Quantum Max Cut on a 3-regular triangle-free graph with 12 vertices and 18 edges

On 12 qubits, hᵢⱼ = (1 − SWAPᵢⱼ)/2 projects on a singlet. Bound the top eigenvalue λ of Σ hᵢⱼ over the 18 edges 1–2, 1–4, 1–12, 2–3, 2–7, 3–4, 3–11, 4–5, 5–6, 5–8, 6–7, 6–10, 7–8, 8–9, 9–10, 9–12, 10–11, 11–12.

Bounds are rounded outwards (lower ones down, upper ones up). Percentages come from the printed bounds, and the share of λ that the matching achieves is rounded down.

Any state's score bounds λ from below. A maximum cut, {1,3,5,7,10,12} | {2,4,6,8,9,11}, misses 1–12, 8–9, and scores 16/2 as a product state. Singlets on the matching 1–12, 2–7, 3–11, 4–5, 6–10, 8–9 leave 1/4 on the other edges, and score 6 + 12/4 = 9.

From above, a star of d edges has Σh ≤ (d+1)/2, so the positive parts of 2⟨h⟩ − 1 form a fractional matching. Its dual, yᵢ + yⱼ ≥ 1 with y = 1/2 on every vertex, gives λ ≤ (18 + 6)/2 = 12.

Squares of Hermitian operators are nonnegative, and expand by h² = h and {hᵢⱼ, hᵢₖ} = (hᵢⱼ + hᵢₖ − hⱼₖ)/2. Images are under the 8 symmetries generated by (2 4)(5 7), (1 3)(6 8)(9 10)(11 12) and (1 6)(2 5)(3 8)(4 7)(9 11)(10 12).
  (2 − (h₁,₂ + h₁,₄ + h₁,₁₂))² = 4 − 2(h₁,₂ + h₁,₄ + h₁,₁₂) − 0.5(h₂,₄ + h₂,₁₂ + h₄,₁₂), weight 1, 4 images
  (2 − (h₁,₂ + h₂,₃ + h₂,₇))² = 4 − 2(h₁,₂ + h₂,₃ + h₂,₇) − 0.5(h₁,₃ + h₁,₇ + h₃,₇), weight 1, 4 images
  (2 − (h₁,₁₂ + h₉,₁₂ + h₁₁,₁₂))² = 4 − 2(h₁,₁₂ + h₉,₁₂ + h₁₁,₁₂) − 0.5(h₁,₉ + h₁,₁₁ + h₉,₁₁), weight 1, 4 images
The weighted sum is ≥ 0, with constant 4×4 + 4×4 + 4×4 = 48. Dropping non-edges, each coefficient of −h should reach 4:
  8 edges like 1–2: 2×2 = 4
  1–12, 3–11, 6–10, 8–9: 2×2 = 4
  2–7, 4–5: 2×2 = 4
  9–10, 11–12: 2×2 = 4
  9–12, 10–11: 2×2 = 4
So λ ≤ 48/4 = 12.

Diagonalization certifies 11.03126 ≤ λ ≤ 11.03127. Measured from the lower end, the stars are 8.8% off and these squares 8.8%. At level k of a hierarchy, a semidefinite program finds the best sum of squares of degree-k polynomials in Paulis or swaps:
  Pauli level 1 (17 moments): λ ≤ 16.2275, 47% off
  swap level 1 (270 moments, 0.1 s): λ ≤ 11.3240, 2.7% off
  Pauli level 2 (270 moments, 0.3 s): λ ≤ 11.1146, 0.76% off
  swap level 1 plus products of two edges (992 moments, 2 s): λ ≤ 11.03170, 0.0040% off

Uncertified ⟨h⟩ at swap level 1 (in brackets, the top eigenstate), for one edge of each symmetry class: 0.65 (0.68) on 1–2, 0.57 (0.45) on 1–12, 0.61 (0.55) on 2–7, 0.56 (0.58) on 9–10, 0.74 (0.78) on 9–12.

Total spin 6 scores 0. For each lower total spin S, the top eigenvalue, and its bound from swap level 1 with ⟨hS²⟩ = S(S+1)⟨h⟩ imposed:
  S = 5, irrep [11,1], dimension 12 − 1 = 11: x/2 ≈ 2.855, where x³ − 10x² + 28x − 20 = 0; bound 2.982
  S = 4, irrep [10,2], dimension 66 − 12 = 54: 5.380; bound 5.802
  S = 3, irrep [9,3], dimension 220 − 66 = 154: 7.597; bound 8.104
  S = 2, irrep [8,4], dimension 495 − 220 = 275: 9.256; bound 9.761
  S = 1, irrep [7,5], dimension 792 − 495 = 297: 10.414; bound 10.847
  S = 0, irrep [6,6], dimension 924 − 792 = 132: 11.031; bound 11.312
Only S = 0 has a bound reaching λ.

By the printed squares alone, the matching achieves 9/12 ≥ 75.0% of λ.